Certified correlations of the spin-½ Ising chain with a field along z and a field along x

Each site n ∈ ℤ has a spin Sₙ of length ½ (ħ = 1), and

H = Σₙ [SˣₙSˣₙ₊₁ − 0.75 (Sᶻₙ + Sˣₙ)].

Bound the mean of O = SˣₙSˣₙ₊₁, averaged over n, in every ground state, and then other correlations.

Bounds are rounded outwards (lower ones down, upper ones up). Widths come from the printed bounds.

The spectrum of O runs from −0.25 to 0.25. A matrix-product state of bond dimension χ = 8 has energy at most U = −0.47959 per site. A ground state of H is a trial state for H + tΣₙO, so if that operator's energy is at least L(t), then t⟨O⟩ ≥ L(t) − U.

For t = 0.25, that operator is the sum of the translates of

K = 0.32 Sˣ₁Sˣ₂ + 0.61 Sˣ₂Sˣ₃ + 0.32 Sˣ₃Sˣ₄ − 0.02 Sᶻ₁ − 0.355 Sᶻ₂ − 0.355 Sᶻ₃ − 0.02 Sᶻ₄ − 0.08 Sˣ₁ − 0.295 Sˣ₂ − 0.295 Sˣ₃ − 0.08 Sˣ₄.

The lowest of the 16 levels of K is −0.4949. So ⟨O⟩ ≥ (−0.495 + 0.47959)/0.25 ≥ −0.062.

For t = −0.25, take

K = 0.375 Sˣ₁Sˣ₂ + 0.375 Sˣ₂Sˣ₃ − 0.055 Sᶻ₁ − 0.64 Sᶻ₂ − 0.055 Sᶻ₃ − 0.125 Sˣ₁ − 0.5 Sˣ₂ − 0.125 Sˣ₃.

The lowest of the 8 levels of K is −0.4798. So ⟨O⟩ ≤ (−0.480 + 0.47959)/(−0.25) ≤ 0.002.

Averaged over translations, any state's density matrix on S₁…S₆ has equal marginals on its first and last five spins. Minimizing the energy over all such matrices, at round values of t picked with hindsight from the optimization below, gives:

t | L(t) | ⟨O⟩
−0.1 | −0.4780 | ≤ −0.015
−0.05 | −0.4787 | ≤ −0.017
−0.02 | −0.47928 | ≤ −0.015
0.02 | −0.48033 | ≥ −0.037
0.05 | −0.4813 | ≥ −0.035
0.1 | −0.4832 | ≥ −0.037

With t optimized for each side, and shown rounded, the interval closes as follows. Each row rests on separate certificates, which are not printed. Widths are fractions of the operator's spectral range.

cluster | L(0) | best t (lower, upper) | ⟨O⟩ | width | time
S₁S₂ | −0.50001 | 0.57, −0.44 | −0.152 to 0.020 | 34% | 0.03 s
S₁S₂S₃ | −0.4848 | 0.24, −0.235 | −0.087 to 0.001 | 18% | 0.04 s
S₁…S₄ | −0.4811 | 0.128, −0.13 | −0.055 to −0.009 | 9.2% | 0.06 s
S₁…S₅ | −0.47994 | 0.065, −0.066 | −0.038 to −0.016 | 4.4% | 0.1 s
S₁…S₆ | −0.47977 | 0.048, −0.048 | −0.034 to −0.018 | 3.2% | 0.5 s

Without any U, S₁…S₆ allows −0.25 to 0.25; with U = −0.453 (χ = 1), −0.120 to 0.065.

The same method bounds other means. The last two columns, from the density matrix that gives L(0) and from the trial state, are uncertified.

operator | spectral range | proved on S₁…S₆ | width | at L(0) | trial state
SˣₙSˣₙ₊₁ | 0.5 | −0.034 to −0.018 | 3.2% | −0.026 | −0.025
Sᶻₙ | 1 | 0.429 to 0.441 | 1.2% | 0.435 | 0.436
Sˣₙ | 1 | 0.160 to 0.180 | 2.0% | 0.170 | 0.170
SᶻₙSᶻₙ₊₁ | 0.5 | 0.1894 to 0.1990 | 1.9% | 0.1943 | 0.1950
SʸₙSʸₙ₊₁ | 0.5 | 0.0509 to 0.0595 | 1.7% | 0.0552 | 0.0554
SˣₙSˣₙ₊₂ | 0.5 | 0.045 to 0.059 | 2.8% | 0.052 | 0.049
SᶻₙSᶻₙ₊₂ | 0.5 | 0.1900 to 0.1985 | 1.7% | 0.1943 | 0.1943
SʸₙSʸₙ₊₂ | 0.5 | −0.0117 to −0.0017 | 2.0% | −0.0068 | −0.0063
SˣₙSˣₙ₊₃ | 0.5 | 0.004 to 0.024 | 4.0% | 0.013 | 0.021